Three-index conditions on a few orbitals: quartet WCH₂⁺, (7e, 8o)

The model geometry, chosen for the quartet, is planar Cs, with these bond lengths in Å: W–C 1.85; C–H1 1.12; C–H2 1.12. Angles: H1–C–H2 115°, H1–C–W 119°. H is the Coulomb Hamiltonian of 7 electrons in the 8 natural orbitals of a ⁴A″ CASSCF/def2-SVP (core potential on W) solution, with 7 inner orbitals (6 a′, 1 a″) kept full. This finite model is defined by its integrals in double precision, and its lower bounds say nothing about the continuum.

Orbitals (Cs labels; main atomic weights; outer means beyond the valence shells):
1 (a′): σ(W–C); C 2p 46%, W 5d 31%
2 (a″): π(W–C); W 5d 55%, C 2p 44%
3 (a′): on W; W 5d 56%, W 6s 39%
4 (a″): W 5d
5 (a′): on W; W 5d 80%, W 6s 18%
6 (a″): π*(W–C); C 2p 54%, W 5d 44%
7 (a′): σ*(W–C); W 6s 29%, W 5d 28%, C 2p 21%
8 (a′): outer

The determinant Φ with occupations |22111000⟩ and unpaired spins up lies at −105.0080 hartree. E is H's lowest quartet eigenvalue, in millihartree (mEh) from there, and −E will be called the correlation energy. On which orbitals must T1 and T2′ be imposed to mend the DQG lower bound?

Energy bounds are rounded outwards (lower ones down, upper ones up). The gaps and percentages that follow come from the printed numbers.

⟨H⟩ is linear in the one- and two-electron density matrices (the moments), so its minimum under conditions that every state obeys is a lower bound, here certified in interval arithmetic. The minimizing moments are called the optimum. With annihilators a, occupations n = a†a and their total N, ⟨B†B⟩ ≥ 0 for any linear combination B of monomials aa (D), a†a† (Q) or a†a (G). For aaa (T1) or a†aa (T2), the three-electron terms cancel in ⟨B†B + BB†⟩ ≥ 0. T2′ is ⟨B†B + CC†⟩ ≥ 0, where C is of type a†aa and B adds single annihilators to it. The moments are averaged over the quartet (Ψ's below, too), and obey the sum rules ⟨S²⟩ = 15/4 and ⟨X(N − 7)⟩ = 0 for X = 1 or a†a.

Full CI (680 ⁴A″ functions) gives a state Ψ with the leading weights |22111000⟩ 0.889, |20111200⟩ 0.043, |21111100⟩ 0.030, |11111110⟩ 0.020, |02111020⟩ 0.0081, |12111010⟩ 0.0027 and occupations 1.951, 1.855, 1.001, 1.000, 0.999, 0.143, 0.046, 0.004. Ψ proves E ≤ −87.697 and is numerically exact, so a lower bound's gap to that is its own slack. DQG gives E ≥ −101.78 in 0.6 s, a gap of 14.083 mEh, or 16% of the correlation energy.

Restricted to k orbitals, T1 and T2′ are matrices with one row for each operator, or k(2k² − k + 1) spin-adapted rows. The DQG optimum, with (uncertified) occupations 1.944, 1.831, 1.003, 1.000, 0.999, 0.161, 0.055, 0.007, violates them by over 10⁻⁵ on 17 of the 28 pairs, 56 of the 56 triples and 70 of the 70 quadruples of orbitals. An eigenvalue is the least value of a condition's mean square over B with coefficients of norm 1. Each line below adds the conditions on one of the most violated sets to DQG, or on all sets of a size at once, as separate matrices.
orbitals | rows | lowest eigenvalue | E ≥ | DQG gap closed
{2,3} | 14 | −0.0067 | −101.75 | 0.2%
{1,6} | 14 | −0.0041 | −101.73 | 0.4%
{2,4,6} | 48 | −0.036 | −100.57 | 8.6%
{2,3,6} | 48 | −0.035 | −101.45 | 2.3%
{2,5,6} | 48 | −0.032 | −100.87 | 6.5%
{2,3,5,6} | 116 | −0.037 | −100.20 | 11%
{2,3,4,6} | 116 | −0.037 | −100.03 | 12%
{1,2,4,6} | 116 | −0.036 | −100.16 | 12%
{2,4,6,7} | 116 | −0.036 | −100.18 | 11%
all pairs | 392 | – | −101.58 | 1.4%
all triples | 2688 | – | −96.61 | 37%
all quadruples | 8120 | – | −95.06 | 48%

Now grow the best of those quadruples, 2 [π(W–C)], 3 [on W], 4 [W 5d] and 6 [π*(W–C)], by adding each time the orbital that exposes the lowest eigenvalue. The DQG optimum violates T1 on the set. Take B₁ = a₆↓a₆↑a₃↑ and B₂ = a₆↑a₃↓a₂↑ (braces are anticommutators).
rounded mean of | Ψ | DQG
{B₁†, B₁} = n₃↑n₆↑n₆↓ + (1−n₃↑)(1−n₆↑)(1−n₆↓) = 1 − n₃↑ − n₆↑ − n₆↓ + n₃↑n₆↑ + n₃↑n₆↓ + n₆↑n₆↓ | 0.474 | 0.480
{B₂†, B₂} = n₂↑n₃↓n₆↑ + (1−n₂↑)(1−n₃↓)(1−n₆↑) | 0.014 | 0.000
{B₁†, B₂} = −[n₆↑ + (1−n₆↑)]a†₃↑a†₆↓a₃↓a₂↑ = −a†₃↑a†₆↓a₃↓a₂↑ | −0.054 | −0.069
In the last column B₂ has a mean square of about zero, which by Cauchy–Schwarz leaves no room for such a cross term. For B = B₁ + 5B₂, ⟨B†B + BB†⟩ = 0.480 + 25×0.000 − 10×0.069 = −0.210, against 0.284 in Ψ.
The DQG optimum violates T2′ on the set. Take B₁ = a†₃↓a₂↓a₂↑ and B₂ = a†₃↑a₆↑a₂↑.
rounded mean of | Ψ | DQG
{B₁†, B₁} = n₂↑n₂↓(1−n₃↓) + (1−n₂↑)(1−n₂↓)n₃↓ = n₃↓ + n₂↑n₂↓ − n₂↑n₃↓ − n₂↓n₃↓ | 0.474 | 0.483
{B₂†, B₂} = n₂↑(1−n₃↑)n₆↑ + (1−n₂↑)n₃↑(1−n₆↑) | 0.014 | −0.001
{B₁†, B₂} = [n₂↑ + (1−n₂↑)]a†₂↓a†₃↑a₆↑a₃↓ = a†₂↓a†₃↑a₆↑a₃↓ | 0.054 | 0.069
The last column's −0.001 for B₂ is already impossible, and the cross term makes it worse. For B = B₁ − 5B₂, ⟨B†B + BB†⟩ = 0.483 − 25×0.001 − 10×0.069 = −0.232, against 0.284 in Ψ. With 116 rows on {2,3,4,6} (0.5 s), E ≥ −100.03: 12% of the DQG gap is closed.

Adding orbital 1, 5, 7 or 8 would expose an eigenvalue of −0.0090, −0.033, −0.0092 or −0.0024, so 5 [on W] is next. The previous optimum violates T1 on the enlarged set. Take B₁ = a₅↑a₂↓a₂↑ and B₂ = a₆↑a₅↓a₂↑.
rounded mean of | Ψ | optimum
{B₁†, B₁} = n₂↑n₂↓n₅↑ + (1−n₂↑)(1−n₂↓)(1−n₅↑) = 1 − n₂↑ − n₂↓ − n₅↑ + n₂↑n₂↓ + n₂↑n₅↑ + n₂↓n₅↑ | 0.474 | 0.474
{B₂†, B₂} = n₂↑n₅↓n₆↑ + (1−n₂↑)(1−n₅↓)(1−n₆↑) | 0.017 | 0.012
{B₁†, B₂} = [n₂↑ + (1−n₂↑)]a†₂↓a†₅↑a₆↑a₅↓ = a†₂↓a†₅↑a₆↑a₅↓ | 0.066 | 0.088
In the last column the cross term's size exceeds the Cauchy–Schwarz limit √(0.474×0.012) = 0.075. For B = B₁ − 5B₂, ⟨B†B + BB†⟩ = 0.474 + 25×0.012 − 10×0.088 = −0.106, against 0.239 in Ψ.
The previous optimum violates T2′ on the enlarged set. Take B₁ = a†₅↓a₆↓a₆↑ and B₂ = a†₅↑a₆↑a₂↑.
rounded mean of | Ψ | optimum
{B₁†, B₁} = (1−n₅↓)n₆↑n₆↓ + n₅↓(1−n₆↑)(1−n₆↓) = n₅↓ − n₅↓n₆↑ − n₅↓n₆↓ + n₆↑n₆↓ | 0.474 | 0.474
{B₂†, B₂} = n₂↑(1−n₅↑)n₆↑ + (1−n₂↑)n₅↑(1−n₆↑) | 0.017 | 0.012
{B₁†, B₂} = −[n₆↑ + (1−n₆↑)]a†₅↑a†₆↓a₅↓a₂↑ = −a†₅↑a†₆↓a₅↓a₂↑ | −0.066 | −0.088
In the last column the cross term's size exceeds the Cauchy–Schwarz limit √(0.474×0.012) = 0.075. For B = B₁ + 5B₂, ⟨B†B + BB†⟩ = 0.474 + 25×0.012 − 10×0.088 = −0.106, against 0.239 in Ψ. With 230 rows on {2,3,4,5,6} (0.5 s), E ≥ −98.75: 22% of the DQG gap is closed.

Adding orbital 1, 7 or 8 would expose an eigenvalue of −0.011, −0.012 or −0.0037, so 7 [σ*(W–C)] is next. The previous optimum violates T1 on the enlarged set. For B = a₇↑a₃↓a₃↑, {B†, B} = n₃↑n₃↓n₇↑ + (1−n₃↑)(1−n₃↓)(1−n₇↑) = 1 − n₃↑ − n₃↓ − n₇↑ + n₃↑n₃↓ + n₃↑n₇↑ + n₃↓n₇↑ has the rounded mean 0.000 in Ψ, but −0.002 in that optimum.
The previous optimum violates T2′ on the enlarged set. For B = a†₇↓a₇↑a₆↑, {B†, B} = n₆↑n₇↑(1−n₇↓) + (1−n₆↑)(1−n₇↑)n₇↓ = n₇↓ + n₆↑n₇↑ − n₆↑n₇↓ − n₇↑n₇↓ has the mean 0.0065 in Ψ, but −0.0011 in that optimum. With 402 rows on {2,3,4,5,6,7} (1 s), E ≥ −97.45: 31% of the DQG gap is closed.

Adding orbital 1 or 8 would expose an eigenvalue of −0.015 or −0.0036, so 1 [σ(W–C)] is next. With 644 rows on {1,2,3,4,5,6,7} (2.1 s), E ≥ −92.56: 65% of the DQG gap is closed.

Orbital 8 [outer] comes last. With 968 rows on {1,2,3,4,5,6,7,8} (6.0 s), E ≥ −88.799: 92% of the DQG gap is closed, and 1.102 mEh (1.3% of the correlation energy) is left.

So 7 of the 8 orbitals, with 67% of the rows, bring 71% of what all 8 gain.